Onsager's bound for 16 ions in an anisotropic harmonic trap

16 classical point ions move in three dimensions, each of charge q = 1. A pair at distance r has the energy qq′/r, and the trap gives each particle (2x² + 3y² + 4z²)/2. Enclose the lowest energy E₀.

Bounds are rounded outwards (lower ones down, upper ones up), and the balanced spring constants down. Gaps come from the printed bounds.

Onsager's idea is to smear each charge over a ball of radius a. By Newton's theorem that can only lower the repulsions, and it adds the self-energy 3q²/(5a). The result is a charged fluid, whose energy is convex in its density, so it can't lie below the fluid's equilibrium.

The fluid. A uniform ellipsoid with charge Q = 16 cancels the trap if its semi-axes have the product 3Q/9 = 16/3 and its depolarizing factors are 2/9, 1/3 and 4/9. The semi-axes X, Y, Z = 2.3557, 1.7067, 1.3266 balance spring constants of 1.9999, 2.9998, 3.9998, just below the true ones, which keeps the bound valid. Its energy is 0.9Q² R_F(X², Y², Z²) = 230.4 × 0.559908 ≈ 129.0028, with Carlson's elliptic integral.

Smearing also raises a particle's trap energy by (9/10)qa². The two costs are least at a³ = (1/3)q, when the ball has the fluid's density, and then total 0.9q²/a. So a = 0.6934, and with the unrounded a each particle costs 1.298025. Subtracting 20.7684 gives E₀ ≥ 108.234.

The best of 300 numerical descents gives 108.234 ≤ E₀ ≤ 108.793. Smearing adds 1.538 to each of its second moments Σqx², which the table compares with the fluid's.
axis | fluid's edge | farthest particle | fluid's moment | crystal's | smeared crystal's
x | 2.36 | 1.64 | 17.76 | 16.32 | 17.86
y | 1.71 | 1.15 | 9.321 | 7.974 | 9.512
z | 1.33 | 0.70 | 5.632 | 3.989 | 5.527

Overlapping balls account for 14.0% of the gap (uncertified, from unrounded values): 38 pairs within 1.39, the closest at 1.08. The rest is the smeared crystal's energy above the fluid's. Relative to the correlation energy, 20.21, by which the crystal undercuts the 129.0028 of the fluid, the gap is 2.8%. Other shapes, each at its best size, do no better:
smearing | lower bound | gap
hollow spheres | 107.19 | 7.9%
Gaussian clouds | 107.53 | 6.2%

By the virial theorem the trap holds a third of E₀, so in any ground state its energy is between 36.078 and 36.265.